Seven quantum particles joined as a network of 11 bonds: bounds from springs

Seven distinguishable particles of mass 1 move in the two-dimensional continuum at zero total momentum. They are bonded along 12, 15, 16, 25, 26, 34, 35, 37, 45, 46, 67, and H = Σpᵢ²/2mᵢ + Σ_bonds v(r), with ħ = 1. Bound the ground-state energy E for v = −1/√r and v = r^(3/2).

Bounds are rounded outwards (lower ones down, upper ones up), and the constants in their formulas in the safe direction; error margins can move even an exact value by one in its last digit. Percentages come from the printed numbers.

If the kinetic energy is at least Σap², with each p conjugate to its bond, then E is at least the sum of the lowest levels e(a) of ap² + v. The naive split divides each particle's 1/2m equally among its bonds. Any springs kr²/2 on the bonds give a split that wastes nothing: if their ground state has ⟨r²⟩ = D on a bond, then a = kD²/2 and p = Σₗ⟨rₗ·r⟩pₗ/⟨r²⟩ (optimized Hall–Post). In the tables D, a and e are rounded down in turn, and sums count each bond of a row. For k = 1 the normal modes' z = ω² solve (z − 4)(z⁵ − 18z⁴ + 123z³ − 396z² + 597z − 336) = 0, and are 1.50, 2.24, 3.47, 4, 4.92, 5.87, so Σω = ΣD ≈ 11.2.
bonds | naive a | D | a
12 | 1/6 + 1/6 = 1/3 | 0.999999 | 0.499999
15, 25 | 1/6 + 1/8 = 7/24 | 0.988851 | 0.488913
16, 26 | 1/6 + 1/8 = 7/24 | 0.988255 | 0.488323
34 | 1/6 + 1/6 = 1/3 | 1.028606 | 0.529015
35 | 1/6 + 1/8 = 7/24 | 1.005752 | 0.505768
37 | 1/6 + 1/4 = 5/12 | 1.132718 | 0.641525
45 | 1/6 + 1/8 = 7/24 | 0.982746 | 0.482894
46 | 1/6 + 1/8 = 7/24 | 1.012170 | 0.512244
67 | 1/8 + 1/4 = 3/8 | 1.108077 | 0.613917

For v = −1/√r, scaling gives e(a) ≥ −0.645655/a^(1/3). The best springs obey k ∝ 1/D^(5/4), solved by iteration (0.06 s) and rounded.
bond | naive e | e at k = 1 | tuned k | D | a | e
12 | −0.9312 | −0.81348 | 0.99 | 1.00377 | 0.49873 | −0.81417
15 (×2) | −0.9736 | −0.81958 | 1 | 0.99460 | 0.49461 | −0.81642
16 (×2) | −0.9736 | −0.81991 | 0.99 | 1.00148 | 0.49646 | −0.81541
34 | −0.9312 | −0.79833 | 0.9 | 1.08333 | 0.52812 | −0.79878
35 | −0.9736 | −0.81038 | 0.94 | 1.04719 | 0.51540 | −0.80530
37 | −0.8645 | −0.74863 | 0.71 | 1.30316 | 0.60287 | −0.76430
45 | −0.9736 | −0.82297 | 1 | 0.99728 | 0.49728 | −0.81496
46 | −0.9736 | −0.80695 | 0.93 | 1.05151 | 0.51413 | −0.80596
67 | −0.8954 | −0.75968 | 0.75 | 1.25502 | 0.59065 | −0.76953
Summing over bonds gives E ≥ −10.4375 (naive), −8.83940 (k = 1) and −8.83666 (tuned k). Parabolas α + 0.16 kr²/2 that touch v lie above it, so envelope theory gives Σα + Σω ≤ −10.7730 + 10.7670 × √0.16, and E ≤ −6.4662. A Gaussian with variances sD has ⟨H⟩ ≤ 2.6918/s − 11.168/s^(1/4), so E ≤ −8.4786 at s = 0.952. Write it as exp(−ρ²/4s). Any function of this hyperradius ρ sees at most −0.89727∇² − 20.228/√ρ in 12 dimensions, the operator that reproduces those terms, so E ≤ −8.5472.
Thus −8.83666 ≤ E ≤ −8.5472. Relative to the best upper bound, the three splits fall short by 22%, 3.4% and 3.4%, and the envelope misses by 24%. Tuning the springs closes under 1% of the gap left at k = 1.

For v = r^(3/2), scaling gives e(a) ≥ 1.88446 a^(3/7). The best springs obey k ∝ 1/D^(1/4), solved by iteration (0.06 s) and rounded.
bond | naive e | e at k = 1 | tuned k | D | a | e
12 | 1.176 | 1.400147 | 1 | 0.999999 | 0.499999 | 1.400147
15 (×2) | 1.111 | 1.386757 | 1 | 0.989480 | 0.489535 | 1.387513
16 (×2) | 1.111 | 1.386039 | 1 | 0.989404 | 0.489460 | 1.387422
34 | 1.176 | 1.434409 | 0.99 | 1.034596 | 0.529842 | 1.435370
35 | 1.111 | 1.407048 | 0.99 | 1.011096 | 0.506045 | 1.407378
37 | 1.294 | 1.557988 | 0.96 | 1.151602 | 0.636569 | 1.552818
45 | 1.111 | 1.379414 | 1 | 0.984546 | 0.484665 | 1.381580
46 | 1.111 | 1.414741 | 0.99 | 1.016983 | 0.511955 | 1.414399
67 | 1.237 | 1.528891 | 0.97 | 1.123228 | 0.611895 | 1.526731
Summing over bonds gives E ≥ 12.660 (naive), 15.668230 (k = 1) and 15.668293 (tuned k). Parabolas α + 1.6 kr²/2 that touch v lie above it, so envelope theory gives Σα + Σω ≤ 2.332 + 11.170 × √1.6, and E ≤ 16.462. A Gaussian with variances sD has ⟨H⟩ ≤ 2.79236/s + 17.3213 s^(3/4), so E ≤ 15.685 at s = 0.415. Functions of its hyperradius see at most −0.930787∇² + 2.72823 ρ^(3/2) in 12 dimensions, so E ≤ 15.681.
Thus 15.668293 ≤ E ≤ 15.681. Relative to the best upper bound, the three splits fall short by 19%, 0.081% and 0.081%, and the envelope misses by 5.0%. Tuning the springs closes under 1% of the gap left at k = 1.